Two-electron density-matrix bounds for HNCl⁺ with N–Cl at 2.6 Å, (12e, 9o)

The model geometry is Cs, with these bond lengths in Å: N–Cl 1.55; N–H 1.05. Angle: H–N–Cl 109°. From there N–Cl is set to 2.6 Å, the pieces moving rigidly. H is the Coulomb Hamiltonian of 12 electrons in the 9 natural orbitals of a ¹A′ CASSCF/def2-SVP solution, with 6 inner orbitals (5 a′, 1 a″) kept full. This finite model is defined by its integrals in double precision, and its lower bounds say nothing about the continuum.

Orbitals (Cs labels; main atomic weights):
1 (a′): Cl 3p
2 (a′): Cl 3s
3 (a′): on N; N 2s 79%, N 2p 14%
4 (a′): σ(N–H); N 2p 57%, H 1s 33%
5 (a′): σ(N–Cl); Cl 3p 65%, N 2p 32%
6 (a″): π(N–Cl); Cl 3p 55%, N 2p 45%
7 (a″): π*(N–Cl); N 2p 56%, Cl 3p 44%
8 (a′): σ*(N–Cl); N 2p 69%, Cl 3p 29%
9 (a′): σ*(N–H); H 1s 60%, N 2p 26%

The determinant Φ with occupations |222222000⟩ lies at −513.5662 hartree. E is H's lowest singlet eigenvalue, in millihartree (mEh) from there, and −E will be called the correlation energy. How closely does each positivity condition bound E, and what does it forbid?

Energy bounds are rounded outwards (lower ones down, upper ones up). The gaps and percentages that follow come from the printed numbers, and are rounded down where marked ≥.

⟨H⟩ is linear in the one- and two-electron density matrices (the moments), so its minimum under conditions that every state obeys is a lower bound, here certified in interval arithmetic. The minimizing moments are called the optimum. With annihilators a, occupations n = a†a and their total N, ⟨B†B⟩ ≥ 0 for any linear combination B of monomials aa (D), a†a† (Q) or a†a (G). For aaa (T1) or a†aa (T2), the three-electron terms cancel in ⟨B†B + BB†⟩ ≥ 0. The moments are spin-invariant, and obey the sum rules ⟨X(N − 12)⟩ = ⟨XS_z⟩ = 0 for X = 1 or a†a. So the 12 electrons form 21 singlet and 45 triplet pairs, and the 6 holes 6 and 9. The 990 distinct moments fill blocks of these sizes.
operators | A′ | A″
D, Q, spin 0 | 31 | 14
D, Q, spin 1 | 22 | 14
G, spin 0 | 53 | 28
G, spin 1 | 53 | 28
T1, spin 1/2 | 140 | 100
T1, spin 3/2 | 42 | 42
T2, spin 1/2 | 427 | 302
T2, spin 3/2 | 182 | 142

H couples Φ by V = 221 mEh to a function with occupations |222220200⟩ that lies Δ = 80 above it, so those two alone reach about Δ/2 − √(V² + Δ²/4) = −185. Full CI (1,316 ¹A′ functions) gives a state Ψ with the leading weights |222222000⟩ 0.521, |222220200⟩ 0.280, |222211110⟩ 0.083, |222202020⟩ 0.053, |222200220⟩ 0.037, |222022002⟩ 0.0051 and occupations 2.000, 2.000, 1.990, 1.973, 1.725, 1.262, 0.740, 0.282, 0.028. With such a weight, Φ may lie well above the Hartree–Fock determinant, which would make relative gaps look smaller. Another singlet lies only about 4.7 mEh higher, so an optimum may resemble a mixture of states more than Ψ. Ψ proves E ≤ −295.21 and is numerically exact, so a lower bound's gap to that is its own slack. Among cheaper upper bounds, CISD (106 functions) gives −247, CISDT (396 functions) gives −261 and CISDTQ (891 functions) gives −292.8.

In the ladder, Pauli caps each spin orbital at one electron. An eigenvalue is the least value of a condition's mean square over B with coefficients of norm 1, and the last column has those below −10⁻⁵ of the next two conditions, at each optimum.
conditions | E ≥ | gap | gap over −E | seconds | eigenvalues
D | −16314 | 16018.79 | 5426% | 3.7 | Q −5.0, G −30
D+Pauli | −11675 | 11379.79 | 3855% | 0.7 | Q −1.0, G −9.6
DQ | −1193 | 897.79 | 304% | 0.8 | G −1.3, T1 −0.43
DG | −449.0 | 153.79 | 52% | 0.7 | Q −0.34, T1 −0.33
DQG | −330.7 | 35.49 | 12% | 0.7 | T1 −0.028, T2 −0.052
DQG+T1 | −323.7 | 28.49 | 9.7% | 1.7 | T2 −0.036
DQG+T2 | −311.84 | 16.63 | 5.6% | 17 | T1 −0.0035
DQG+T1+T2 | −311.70 | 16.49 | 5.6% | 22 | –

D alone lets orbital 2 [Cl 3s] hold 5.69 electrons, and Pauli closes 29% of the D gap.

The D+Pauli optimum violates Q, for example on orbitals 2 [Cl 3s] and 7 [π*(N–Cl)]. For B = a†₂↑a†₇↑, B†B = (1−n₂↑)(1−n₇↑) = 1 − n₂↑ − n₇↑ + n₂↑n₇↑ has the rounded mean 0.000 in Ψ, but −0.917 in that optimum. In all, Q closes 92% of the D+Pauli gap. Imposing this inequality alone gives E ≥ −11659, or 0.2% of the gain from Q. All of Q on these 2 orbitals gives E ≥ −11296, or 3.6% of that gain.

The DQ optimum violates G, for example on orbitals 4 [σ(N–H)], 8 [σ*(N–Cl)] and 9 [σ*(N–H)]. Take B₁ = a†₄↑a₈↓ and B₂ = a†₉↑a₈↓.
rounded mean of | Ψ | DQ
B₁†B₁ = (1−n₄↑)n₈↓ = n₈↓ − n₄↑n₈↓ | 0.003 | 0.104
B₂†B₂ = n₈↓(1−n₉↑) = n₈↓ − n₈↓n₉↑ | 0.138 | 0.056
B₁†B₂ = −n₈↓a†₉↑a₄↑ | −0.006 | −0.292
In the last column the cross term's size exceeds the Cauchy–Schwarz limit √(0.104×0.056) = 0.076. For B = B₁ + B₂, ⟨B†B⟩ = 0.104 + 0.056 − 2×0.292 = −0.424, against 0.129 in Ψ. In all, G closes 96% of the DQ gap. Imposing this 2×2 block alone gives E ≥ −1187, or 0.7% of the gain from G. All of G on these 3 orbitals gives E ≥ −1178, or 1.7% of that gain.

The DG optimum violates Q, for example on orbital 1 [Cl 3p]. For B = a†₁↑a†₁↓, B†B = (1−n₁↑)(1−n₁↓) = 1 − n₁↑ − n₁↓ + n₁↑n₁↓ has the rounded mean 0.000 in Ψ, but −0.116 in that optimum. In all, Q closes 77% of the DG gap. Imposing this inequality alone gives E ≥ −439.4, or 8.1% of the gain from Q.

The DQG optimum violates T1, for example on orbitals 6 [π(N–Cl)], 7 [π*(N–Cl)] and 8 [σ*(N–Cl)]. Take B₁ = a₈↑a₇↓a₇↑, B₂ = a₈↑a₆↓a₆↑ and B₃ = a₈↑a₇↑a₆↓ (braces are anticommutators).
rounded mean of | Ψ | DQG
{B₁†, B₁} = n₇↑n₇↓n₈↑ + (1−n₇↑)(1−n₇↓)(1−n₈↑) = 1 − n₇↑ − n₇↓ − n₈↑ + n₇↑n₇↓ + n₇↑n₈↑ + n₇↓n₈↑ | 0.569 | 0.551
{B₂†, B₂} = n₆↑n₆↓n₈↑ + (1−n₆↑)(1−n₆↓)(1−n₈↑) | 0.341 | 0.318
{B₃†, B₃} = n₆↓n₇↑n₈↑ + (1−n₆↓)(1−n₇↑)(1−n₈↑) | 0.005 | 0.009
{B₁†, B₂} = [n₈↑ + (1−n₈↑)]a†₇↑a†₇↓a₆↓a₆↑ = a†₇↑a†₇↓a₆↓a₆↑ | −0.433 | −0.365
{B₁†, B₃} = −[n₇↑n₈↑ − (1−n₇↑)(1−n₈↑)]a†₇↓a₆↓ = (1 − n₇↑ − n₈↑)a†₇↓a₆↓ | 0.014 | −0.016
{B₂†, B₃} = −[n₆↓n₈↑ − (1−n₆↓)(1−n₈↑)]a†₆↑a₇↑ = (1 − n₆↓ − n₈↑)a†₆↑a₇↑ | −0.011 | 0.054
For B = B₁ + 2B₂ − 4B₃, the last column gives ⟨B†B + BB†⟩ = 0.551 + 4×0.318 + 16×0.009 − 4×0.365 + 8×0.016 − 16×0.054 = −0.229, against 0.345 in Ψ. In all, T1 closes 20% of the DQG gap. Imposing this 3×3 block alone gives E ≥ −330.5, or 2.9% of the gain from T1. All of T1 on these 3 orbitals gives E ≥ −330.5, or 2.9% of that gain.

The DQG optimum violates T2, for example on orbitals 5 [σ(N–Cl)], 6 [π(N–Cl)], 7 [π*(N–Cl)] and 8 [σ*(N–Cl)]. Take B₁ = a†₇↓a₈↑a₆↑ and B₂ = a†₈↓a₈↑a₅↑.
rounded mean of | Ψ | DQG
{B₁†, B₁} = n₆↑(1−n₇↓)n₈↑ + (1−n₆↑)n₇↓(1−n₈↑) = n₇↓ − n₆↑n₇↓ + n₆↑n₈↑ − n₇↓n₈↑ | 0.342 | 0.326
{B₂†, B₂} = n₅↑n₈↑(1−n₈↓) + (1−n₅↑)(1−n₈↑)n₈↓ | 0.054 | 0.031
{B₁†, B₂} = −[n₈↑ + (1−n₈↑)]a†₆↑a†₈↓a₇↓a₅↑ = −a†₆↑a†₈↓a₇↓a₅↑ | 0.124 | 0.114
In the last column the cross term's size exceeds the Cauchy–Schwarz limit √(0.326×0.031) = 0.101. For B = B₁ − 3B₂, ⟨B†B + BB†⟩ = 0.326 + 9×0.031 − 6×0.114 = −0.079, against 0.084 in Ψ. In all, T2 closes 53% of the DQG gap. Imposing this 2×2 block alone gains next to nothing. All of T2 on these 4 orbitals gives E ≥ −328.8, or 10% of the gain from T2.

The DQG+T1 optimum violates T2, for example on orbitals 1 [Cl 3p], 3 [on N], 6 [π(N–Cl)] and 7 [π*(N–Cl)]. Take B₁ = a†₁↓a₆↑a₃↑ and B₂ = a†₁↓a₇↑a₃↑.
rounded mean of | Ψ | DQG+T1
{B₁†, B₁} = (1−n₁↓)n₃↑n₆↑ + n₁↓(1−n₃↑)(1−n₆↑) = n₁↓ − n₁↓n₃↑ − n₁↓n₆↑ + n₃↑n₆↑ | 0.0015 | 0.0136
{B₂†, B₂} = (1−n₁↓)n₃↑n₇↑ + n₁↓(1−n₃↑)(1−n₇↑) | 0.0024 | 0.0089
{B₁†, B₂} = [(1−n₁↓)n₃↑ − n₁↓(1−n₃↑)]a†₆↑a₇↑ = −(n₁↓ − n₃↑)a†₆↑a₇↑ | 0.0001 | −0.0120
In the last column the cross term's size exceeds the Cauchy–Schwarz limit √(0.0136×0.0089) = 0.0110. For B = B₁ + B₂, ⟨B†B + BB†⟩ = 0.0136 + 0.0089 − 2×0.0120 = −0.0015, against 0.0041 in Ψ. In all, T2 closes 42% of the DQG+T1 gap. Imposing this 2×2 block alone gains next to nothing. All of T2 on these 4 orbitals gains next to nothing.

The optima's moments, here and above, are uncertified. In this selection, n with no arrow counts both spins, and S is an orbital's spin.
rounded mean of | Ψ | DQG+T1+T2 | DQG+T1 | DQG | DQ
n₁ | 2.000 | 1.997 | 1.953 | 1.961 | 1.396
n₂ | 2.000 | 1.999 | 1.998 | 1.999 | 1.985
n₃ | 1.990 | 1.980 | 1.970 | 1.968 | 1.893
n₄ | 1.973 | 1.971 | 1.962 | 1.964 | 1.535
n₅ | 1.725 | 1.572 | 1.628 | 1.625 | 1.404
n₆ | 1.262 | 1.356 | 1.379 | 1.370 | 1.201
n₇ | 0.740 | 0.657 | 0.684 | 0.696 | 1.144
n₈ | 0.282 | 0.441 | 0.396 | 0.385 | 0.921
n₉ | 0.028 | 0.028 | 0.031 | 0.033 | 0.520
a†₇↑a†₇↓a₆↓a₆↑ | −0.433 | −0.344 | −0.346 | −0.365 | −0.356
a†₈↑a†₈↓a₅↓a₅↑ | −0.271 | −0.259 | −0.286 | −0.297 | −0.251
a†₉↑a†₉↓a₄↓a₄↑ | −0.099 | −0.101 | −0.107 | −0.117 | −0.118
S₇·S₈ | −0.058 | −0.046 | −0.065 | −0.065 | 0.058
S₅·S₆ | −0.058 | −0.046 | −0.069 | −0.069 | 0.066

So −311.70 ≤ E ≤ −295.21. CISD provably holds at least 247/330.7 ≥ 74.6% of the correlation energy by DQG, and 247/311.70 ≥ 79.2% by DQG+T1+T2.